Choosing moments to bound the energy of a C₁₄H₁₄ dianion with one hexagon in the Hubbard model

The neutral parent is C₁₄H₁₄, with the SMILES [CH2]C=CC(=Cc1ccccc1)C([CH2])=C. Its 14 carbons, numbered in that order, have one π orbital each, and the 14 bonds are 1–2–…–11, 12–13, 4–12, 6–11 and 12–14. The Hamiltonian is H = −t Σ hᵢⱼ + U Σ nᵢ↑nᵢ↓, where hᵢⱼ = Σσ (c†ᵢσ cⱼσ + h.c.) hops along a bond. Here t = 1 and U = 1.5, so energies are in units of t.

E₀ is the lowest energy of this finite lattice model with 16 π electrons. Which of 11 families of constraints raise a lower bound on it most?

Bounds are rounded outwards (lower ones down, upper ones up), and in the table of candidates, shares between 1.5% and 2% are rounded down. Unless stated otherwise, gaps and percentages come from the printed numbers.

The Hückel levels are ±2.236, ±1.970, ±1.414, ±1.286, ±1, ±0.684 and 0 (twice), so 16 free electrons close a shell below a gap of 0.684, at a total of −17.18. With the interaction, the best determinant found gives E₀ ≤ −10.1873, and a matrix-product state of bond dimension 200 gives E₀ ≤ −10.6957. Their difference, 0.5084, serves as the correlation energy.

A ground state makes the matrix ⟨A†B⟩ positive semidefinite for A, B in any list of operators, and has ⟨A†(Σnᵢ − 16)⟩ = 0, so the least ⟨H⟩ under these conditions is a lower bound. The first list has 1, cᵢσ, nᵢ, nᵢ↑nᵢ↓, cᵢ↑cᵢ↓, the spins Sᵢ and their adjoints. Averaging over spin rotations and the four permutations of the atoms that preserve H leaves 432 unknown moments, and the bound is −14.1791. No state has the optimal moments found. They make atom 12 empty, single and double with probabilities p₀ = 0.000, p₁ = 1.000 and p₂ = 0.000, for which Cauchy–Schwarz limits √(⟨h₄,₁₂⟩² + ⟨h₁₂,₁₃⟩² + ⟨h₁₂,₁₄⟩²) to √(8p₁)(√p₀ + √p₂) = 0.00, yet they have √(0.711² + 1.319² + 1.319²) = 2.00.

At atom 4 the equations of motion are
  [c₄↑, H] = −c₃↑ − c₅↑ − c₁₂↑ + 1.5n₄↓c₄↑,
  [n₄↓c₄↑, H] = 1.5n₄↓c₄↑ − (n₄↓c₃↑ − S⁻₄c₃↓ + c†₃↓c₄↑c₄↓) − (n₄↓c₅↑ − S⁻₄c₅↓ + c†₅↓c₄↑c₄↓) − (n₄↓c₁₂↑ − S⁻₄c₁₂↓ + c†₁₂↓c₄↑c₄↓).
They suggest some of these 11 candidates, each taken together with adjoints, spin-rotated images and i ↔ j:
- Hubbard operators: nᵢ↓cᵢ↑ on the 14 atoms
- spin-flip hops: c†ᵢ↑cⱼ↓ on the 14 bonds
- singlet pairs: cᵢ↑cⱼ↓ − cᵢ↓cⱼ↑ on the 14 bonds
- spin-dressed electrons: Sᶻᵢcⱼ↑ + S⁻ᵢcⱼ↓ on the 14 bonds
- pair-dressed holes: c†ⱼ↓cᵢ↑cᵢ↓ on the 14 bonds
- spin-dressed Hubbard operators: Sᶻᵢ(nⱼ↓ − ½)cⱼ↑ + S⁻ᵢ(nⱼ↑ − ½)cⱼ↓ on the 14 bonds
- distant spin dressings: Sᶻᵢcₖ↑ + S⁻ᵢcₖ↓ on the 17 pairs i, k two bonds apart
- distant hops: c†ᵢσ cₖσ′ on the 17 pairs i, k two bonds apart
- two-site density matrices: ρ ⪰ 0 on the 14 bonds
- three-site density matrices: ρ ⪰ 0 on the 17 connected triples
- stationarity conditions: ⟨[H, A†B]⟩ = 0, true of any eigenstate, for A and B of the form cᵢ↑ or nᵢ↓cᵢ↑

Each round tries every candidate left. The table gives the share of the remaining gap that it closes, and the best is kept. A row ends when its family is kept, and too large means over 3500 moments. We stop after six rounds. Figures for sets whose bounds aren't printed use unrounded values.

candidate | round 1 | round 2 | round 3 | round 4 | round 5 | round 6
Hubbard operators | 88%
spin-flip hops | 3% | 0% | 1.6% | 0.2% | 0.3% | 0.3%
singlet pairs | 30% | 0% | 0% | 0% | 9%
spin-dressed electrons | 0% | 59%
pair-dressed holes | 49% | 11% | 10% | too large | too large | too large
spin-dressed Hubbard operators | 0% | 10% | 25% | too large | too large | too large
distant spin dressings | 0% | 44% | 43%
distant hops | 0% | 0% | 1.9% | 0.2% | 0% | too large
two-site density matrices | 34% | 6% | 7% | 1% | 0% | 0%
three-site density matrices | 70% | 41% | 28% | 22%
stationarity conditions | 0% | 1.6% | 1% | 1% | 7% | 7%

round | added | moments | largest block | seconds for the kept set | E₀ ≥ | gap/correlation energy
1 | Hubbard operators | 606 | 22 | 0.3 | −11.1141 | 82%
2 | spin-dressed electrons | 1188 | 42 | 1.1 | −10.8659 | 33%
3 | distant spin dressings | 2286 | 65 | 9.1 | −10.7925 | 19%
4 | three-site density matrices | 2915 | 65 | 12 | −10.7711 | 15%
5 | singlet pairs | 3028 | 65 | 12 | −10.7645 | 14%
6 | stationarity conditions | 3166 | 65 | 17 | −10.7598 | 13%

The spin-dressed electrons work together with the Hubbard operators: they raise the bound by under 0.001 in round 1, but by 0.2482 in round 2. Once the Hubbard operators are in, the gain from three-site density matrices falls from 2.451 to 0.170. Leaving one family out of the final set multiplies its gap by 3.2 (Hubbard operators), 2.1 (spin-dressed electrons), 1.72 (distant spin dressings), 1.50 (three-site density matrices), 1.09 (singlet pairs) and 1.07 (stationarity conditions).

Here are some uncertified moments of the optima found, beside the symmetry-averaged trial state's. Spin correlations are left out where the energy needn't fix them yet.

moment | round 1 | round 2 | round 6 | trial state
⟨n₁⟩ | 1.177 | 1.169 | 1.177 | 1.182
⟨n₂⟩ | 1.115 | 1.070 | 1.061 | 1.058
⟨n₃⟩ | 1.193 | 1.206 | 1.222 | 1.226
⟨n₄⟩ | 1.118 | 1.076 | 1.065 | 1.054
⟨n₅⟩ | 1.205 | 1.218 | 1.228 | 1.239
⟨n₁↑n₁↓⟩ | 0.234 | 0.255 | 0.272 | 0.280
⟨n₂↑n₂↓⟩ | 0.254 | 0.230 | 0.229 | 0.228
⟨n₃↑n₃↓⟩ | 0.269 | 0.304 | 0.325 | 0.334
⟨n₄↑n₄↓⟩ | 0.246 | 0.237 | 0.237 | 0.239
⟨n₅↑n₅↓⟩ | 0.278 | 0.310 | 0.323 | 0.342
⟨h₁₂⟩ | 1.492 | 1.519 | 1.543 | 1.557
⟨h₂₃⟩ | 1.108 | 1.113 | 1.079 | 1.070
⟨h₃₄⟩ | 1.132 | 1.164 | 1.187 | 1.201
⟨h₄₅⟩ | 1.136 | 1.160 | 1.176 | 1.190
⟨h₄,₁₂⟩ | 0.731 | 0.735 | 0.715 | 0.708
⟨S₁·S₂⟩ | – | −0.326 | −0.326 | −0.329
⟨S₂·S₃⟩ | – | −0.170 | −0.146 | −0.139
⟨S₃·S₄⟩ | – | −0.178 | −0.179 | −0.177
⟨S₄·S₅⟩ | – | −0.176 | −0.178 | −0.172

The mean occupations per one-electron orbital, each rounded on its own, are:

level | round 1 | round 2 | round 6 | trial state
−2.236 | 1.998 | 1.983 | 1.980 | 1.982
−1.970 | 1.996 | 1.979 | 1.979 | 1.980
−1.414 | 1.990 | 1.974 | 1.972 | 1.973
−1.286 | 1.981 | 1.975 | 1.975 | 1.975
−1.000 | 1.972 | 1.961 | 1.957 | 1.965
−0.684 | 1.957 | 1.956 | 1.966 | 1.966
0.000 | 1.642 | 1.867 | 1.911 | 1.951
0.684 | 0.407 | 0.224 | 0.129 | 0.082
1.000 | 0.213 | 0.087 | 0.064 | 0.039
1.286 | 0.093 | 0.054 | 0.049 | 0.037
1.414 | 0.057 | 0.044 | 0.051 | 0.048
1.970 | 0.029 | 0.016 | 0.028 | 0.027
2.236 | 0.021 | 0.013 | 0.026 | 0.023

With the multipliers checked in interval arithmetic, the families kept give −10.7598 ≤ E₀ ≤ −10.6957. For other values of U, here is the bracket with the first list and Hubbard operators, and the share of it that one more family closes.

U | 1 | 2 | 4 | 8 | 16
E₀ ≤ | −12.739 | −8.763 | −2.019 | 8.457 | 26.061
E₀ ≥ | −12.930 | −9.473 | −3.723 | 6.003 | 23.258
spin-flip hops | 0% | 0% | 0% | 0% | 0%
singlet pairs | 0% | 0% | 0% | 0% | 0%
spin-dressed electrons | 56% | 60% | 52% | 53% | 56%
pair-dressed holes | 13% | 10% | 5% | 4% | 2%
spin-dressed Hubbard operators | 13% | 10% | 11% | 19% | 31%
distant spin dressings | 44% | 42% | 30% | 27% | 26%
distant hops | 0% | 1% | 0% | 0% | 0%
two-site density matrices | 4% | 8% | 15% | 33% | 56%
three-site density matrices | 32% | 45% | 49% | 60% | 73%
stationarity conditions | 1% | 2% | 1% | 1% | 1%